Certified correlations of a spin-½ Heisenberg strip with four sites, one square and one pendant spin per cell

Each cell n ∈ ℤ has spins aₙ, bₙ, cₙ and dₙ of length ½ (ħ = 1), and

H = Σₙ [−aₙ·bₙ − aₙ·cₙ − cₙ·dₙ + 2 cₙ·cₙ₊₁ − dₙ·aₙ₊₁].

Bound the mean of O = cₙ·dₙ, averaged over n, in every ground state, and then other correlations.

Bounds, including those on probabilities, are rounded outwards (lower ones down, upper ones up). Widths and probabilities come from the printed bounds.

The spectrum of O runs from −0.75 to 0.25. A matrix-product state of bond dimension χ = 48 has energy at most U = −1.493 per cell. A ground state of H is a trial state for H + tΣₙO, so if that operator's energy is at least L(t), then t⟨O⟩ ≥ L(t) − U.

For t = 2, that operator is the sum of the translates of

K = −a₂·b₂ − a₂·c₂ + c₁·d₁ + 2 c₁·c₂ − d₁·a₂.

The sectors of K begin at −1.691 for total spin ½, −2.2353 for 3/2 and 0 for 5/2. The lowest is a root of 16λ⁴ − 72λ² + 20λ + 5. So ⟨O⟩ ≥ (−2.236 + 1.493)/2 ≥ −0.372.

Averaged over translations, any state's density matrix on the consecutive sites c₁, d₁, a₂, b₂, c₂, d₂, a₃, b₃, c₃, d₃, a₄ (written c₁…a₄) has equal marginals on its first and last seven spins. Minimizing the energy over all such matrices, at round values of t picked with hindsight from the optimization below, gives:

t | L(t) | ⟨O⟩
−5 | −2.613 | ≤ 0.224
−2 | −1.918 | ≤ 0.213
−1 | −1.731 | ≤ 0.238
0.5 | −1.568 | ≥ −0.150
1 | −1.613 | ≥ −0.120
2 | −1.887 | ≥ −0.197

With t optimized for each side, and shown rounded, the interval closes as follows. Each row rests on separate certificates, which are not printed. At infinite t, H drops out, which leaves a bound on O alone, such as an end of its spectrum. Widths are fractions of the operator's spectral range.

best cluster tried of each length, by L(0) | L(0) | best t (lower, upper) | ⟨O⟩ | width | time
c₁…c₂ | −2.077 | 2.337, −∞ | −0.365 to 0.25 | 62% | 0.3 s
c₁…d₂ | −2.071 | 2.529, −∞ | −0.350 to 0.25 | 60% | 0.5 s
c₁…a₃ | −2.053 | 2.53, −∞ | −0.348 to 0.25 | 60% | 0.1 s
b₁…a₃ | −2.053 | 2.53, −∞ | −0.348 to 0.25 | 60% | 0.1 s
c₁…c₃ | −1.613 | 0.835, −3.4 | −0.120 to 0.239 | 36% | 0.2 s
c₁…d₃ | −1.609 | 0.85, −2.13 | −0.119 to 0.215 | 33% | 0.6 s
c₁…a₄ | −1.604 | 0.84, −2.0 | −0.117 to 0.213 | 33% | 2 s

Without any U, c₁…a₄ allows −0.75 to 0.25; with U = −1.168 (χ = 1), −0.360 to 0.25; with U = −1.46 (χ = 2), −0.153 to 0.227.

The same method bounds other means. The last two columns, from the density matrix that gives L(0) and from the trial state, are uncertified.

operator | spectral range | proved on c₁…a₄ | width | at L(0) | trial state
aₙ·bₙ | 1 | 0.134 to 0.25 | 12% | 0.248 | 0.248
aₙ·cₙ | 1 | −0.108 to 0.222 | 33% | 0.093 | 0.099
cₙ·dₙ | 1 | −0.117 to 0.213 | 33% | 0.097 | 0.105
cₙ·cₙ₊₁ | 1 | −0.501 to −0.349 | 15% | −0.466 | −0.412
dₙ·aₙ₊₁ | 1 | 0.027 to 0.25 | 22% | 0.234 | 0.217
bₙ·cₙ | 1 | −0.206 to 0.230 | 44% | 0.054 | 0.065
bₙ·dₙ | 1 | −0.616 to 0.25 | 87% | 0.247 | 0.236
cₙ·aₙ₊₁ | 1 | −0.278 to 0.140 | 42% | −0.002 | −0.029
dₙ·bₙ₊₁ | 1 | −0.098 to 0.25 | 35% | 0.242 | 0.223

These averages over n have consequences. The spins cₙ and cₙ₊₁ are entangled for at least some n, as −0.349 < −0.25, the limit for separable states, and form a singlet with mean probability 59.9 to 75.1%. The signs of ⟨aₙ·cₙ⟩, ⟨cₙ·dₙ⟩, ⟨bₙ·cₙ⟩, ⟨bₙ·dₙ⟩, ⟨cₙ·aₙ₊₁⟩ and ⟨dₙ·bₙ₊₁⟩ stay open.